Moment hierarchy for the spin-1/2 Heisenberg model on the bilayer square lattice, J = (0.5, 1)

Spins 1/2 sit on the infinite bilayer square lattice. Its 2D cell has two sites (A1, A2), and A1(1,0) is A1 shifted by (1,0) cells. Each cell's five bonds form two symmetry classes:
class 1, J₁ = 0.5: A1–A1(1,0), A1–A1(0,1), A2–A2(1,0), A2–A2(0,1) (in a layer, making separate nets)
class 2, J₂ = 1: A1–A2 (rungs, making dimers)
H = Σ J Sᵢ·Sⱼ counts each bond once, with ħ = 1. Bound the ground-state energy per site, e.

Bounds and proved ranges are rounded outwards (lower ends down, upper ends up), and a tiny safety margin can shift even round values. Gaps and percentages come from the printed numbers.

Let c₁, c₂ be the means of ⟨S·S⟩ over each class. Then e = c₁ + 0.5 c₂. Squares give a first bound. Their four-spin terms cancel by S×S = iS, and an unbonded pair is given its extreme S·S.
Let S be A1's spin, and L₁ the sum over A1(1,0), A1(−1,0), A1(0,1), A1(0,−1) and L₂ the spin of A2. For U = −2.04 S − 0.21 L₁ − 0.5 L₂ + iS×(0.42 L₁ + L₂) and V = 1.02 + S·(0.42 L₁ + L₂),
  0 ≤ U†·U + V² = 4.1616 + 3.0744 S·L₁ + 6.16 S·L₂ + 0.1764 L₁² + 0.84 L₁·L₂ + L₂².
On average S·L₁ = 4c₁, S·L₂ = c₂, L₁² ≤ 6, L₁·L₂ ≤ 1 and L₂² = 0.75, so 12.2976 c₁ + 6.16 c₂ ≥ −6.81.
Multiplying by 0.08132 gives e ≥ −0.55379 + R, with the remainder R = −0.00005 c₁ − 0.00094 c₂ (rounded away from zero). Since c₁ ≤ 1/4 and c₂ ≤ 1/4, R ≥ −0.00025. So e ≥ −0.5541.

Any state bounds e from above. These repeat a unit along the given cell vectors, perhaps with commuting or disjoint gates on top, so that interval arithmetic can evaluate them on the infinite lattice.
optimized unit | repeated by | e ≤
four unentangled spins | (1,1) (1,−1) | −0.375 + 10⁻⁶
four spins with 10 commuting gates exp(−iθSᶻSᶻ), one a bond, in local axes | (1,1) (1,−1) | −0.4727
one 16-site cluster | (2,2) (2,−2) | −0.4709
one 16-site cluster joined by four 4-site gates | (2,2) (2,−2) | −0.4883

The matrix ⟨P†Q⟩ over any list of operators is positive semidefinite in every state. A ground state averaged over symmetries keeps its energy, so entries can be equated under translations and 16 point operations, and many vanish or coincide by spin symmetries and time reversal. Optimizing over the remaining entries, or moments, is a semidefinite program, whose dual certificate is verified in interval arithmetic. The list is centred on A1, with 1 included, and reach is the sum of an operator's sites' distances from the centre, in bonds. For example, with A1, A1(1,0), A2 as sites 0 to 2, the matrix's real part, summed over components, includes
P \ Q | S₀ | S₁ | S₂ | iS₀×S₁ | iS₀×S₂
S₀ | 3/4 | c₁ | c₂ | −c₁ | −c₂
S₁ | c₁ | 3/4 | ⟨S₁·S₂⟩ | c₁ | 0
S₂ | c₂ | ⟨S₁·S₂⟩ | 3/4 | 0 | c₂
iS₀×S₁ | −c₁ | c₁ | 0 | 3/8 − (1/2)c₁ | (1/2)⟨S₁·S₂⟩
iS₀×S₂ | −c₂ | 0 | c₂ | (1/2)⟨S₁·S₂⟩ | 3/8 − (1/2)c₂

rung | operators added (how many) | moments | e ≥ | relative gap to −0.4883 | uncertified c₁, c₂ | seconds
1 | Sᵢ to reach 1 (6) | 5 | −1.1251 | 130% | −0.75, −0.75 | <0.1
2 | Sᵢ to reach 5 (102) | 65 | −1.1251 | 130% | −0.75, −0.75 | <0.1
3 | Sᵢ·Sⱼ on bonds to reach 7 (125) | 194 | −0.7295 | 49% | −0.48, −0.50 | 0.4
4 | Sᵢ×Sⱼ on bonds to reach 5 (65) | 326 | −0.5142 | 5.3% | −0.28, −0.47 | 0.8
5 | rank-2 SᵢSⱼ on bonds to reach 7 (125) | 448 | −0.5142 | 5.3% | −0.28, −0.47 | 1
6 | products of spins two steps apart to reach 2 (66) | 903 | −0.5083 | 4.1% | −0.27, −0.48 | 2
7 | three-spin products to reach 3 (120) | 1323 | −0.5063 | 3.7% | −0.27, −0.48 | 4
8 | Sᵢ·Sⱼ on bonds to reach 13 (425); Sᵢ×Sⱼ on bonds to reach 11 (305); rank-2 SᵢSⱼ on bonds to reach 13 (425) | 3037 | −0.5042 | 3.3% | −0.26, −0.48 | 100
Rank 2 is the symmetric traceless part of the tensor product, and pairs two steps apart get all three products. Three-spin products live on connected triples, as Sᵢ(Sⱼ·Sₖ) and Sᵢ·(Sⱼ×Sₖ). The levels of a three-arm star require 2c₁ + c₂ ≥ −1.25, but rungs 1, 2 and 3 have −2.25, −2.25 and −1.46. Rung 4 has −1.03.

Starting from rung 7's −0.5063, each group of operators is either dropped or extended by one shell, and the extensions' gains were used to choose rung 8:
operators | e ≥ if dropped | next reach (how many) | moments | e ≥ if extended
Sᵢ | −0.5139 | 6 (146) | 1548 | −0.5058
Sᵢ·Sⱼ on bonds | −0.5063 | 9 (205) | 1482 | −0.5063
Sᵢ×Sⱼ on bonds | −0.5134 | 7 (125) | 1323 | −0.5053
rank-2 SᵢSⱼ on bonds | −0.5063 | 9 (205) | 1796 | −0.5063
products of spins two steps apart | −0.5077 | 4 (276) | 1953 | −0.5051
three-spin products | −0.5083 | 4 (152) | 1584 | −0.5060
Dropping Sᵢ costs most, 0.0076 or 42% of that rung's gap. Of the extensions that were run, that of products of spins two steps apart gains most, 0.0012 or 6.7% of that rung's gap. Adding Sᵢ·Sⱼ on bonds gained 0.3956 at first, but none of that is lost by dropping them now.

Rung 8 raises the −0.5541 worked out above to −0.5042, with a separate certificate that isn't printed. So −0.5042 ≤ e ≤ −0.4883, which is 0.1133 to 0.1292 below the unentangled state's −0.375. Quantum Monte Carlo on 968 sites at temperature 1/40 gives an uncertified −0.4941 ± 0.0001, 64% of the way from the lower bound to the upper. Minimizing and maximizing a mean under rung 7 and e ≤ −0.4883 bounds it too.
symmetry-averaged mean | rung 8, uncertified | best trial state | proved range
c₁ | −0.264 | −0.254 | −0.321 to −0.179
c₂ | −0.481 | −0.469 | −0.618 to −0.336
S·S on A1–A1(1,1) (2 steps) | 0.170 | not run | 0.073 to 0.228
S·S on A1–A2(1,0) (2 steps) | 0.201 | not run | 0.144 to 0.237
S·S on A1–A2(1,1) (3 steps) | −0.171 | not run | −0.258 to −0.063
S·S on A1–A1(2,1) (3 steps) | −0.148 | not run | −0.243 to −0.005
S·S on A1–A2(2,1) (4 steps) | 0.146 | not run | not run

At other values of J₁, rung 7 and a state with commuting gates, its repeating unit and angles chosen afresh for each row, give these bounds, beside the rung's uncertified means:
J₁ | e ≥ | e ≤ | relative gap | c₁ | c₂ | S·S on A1–A1(1,1)
−0.1 | −0.3786 | −0.3749 | 0.99% | 0.04 | −0.74 | 0.01
0.1 | −0.3790 | −0.3749 | 1.1% | −0.04 | −0.74 | 0.01
0.3 | −0.4168 | −0.3871 | 7.7% | −0.16 | −0.64 | 0.08
0.7 | −0.6208 | −0.5829 | 6.5% | −0.30 | −0.40 | 0.20
0.9 | −0.7448 | −0.7011 | 6.2% | −0.32 | −0.35 | 0.21
1.3 | −1.0046 | −0.9466 | 6.1% | −0.33 | −0.29 | 0.21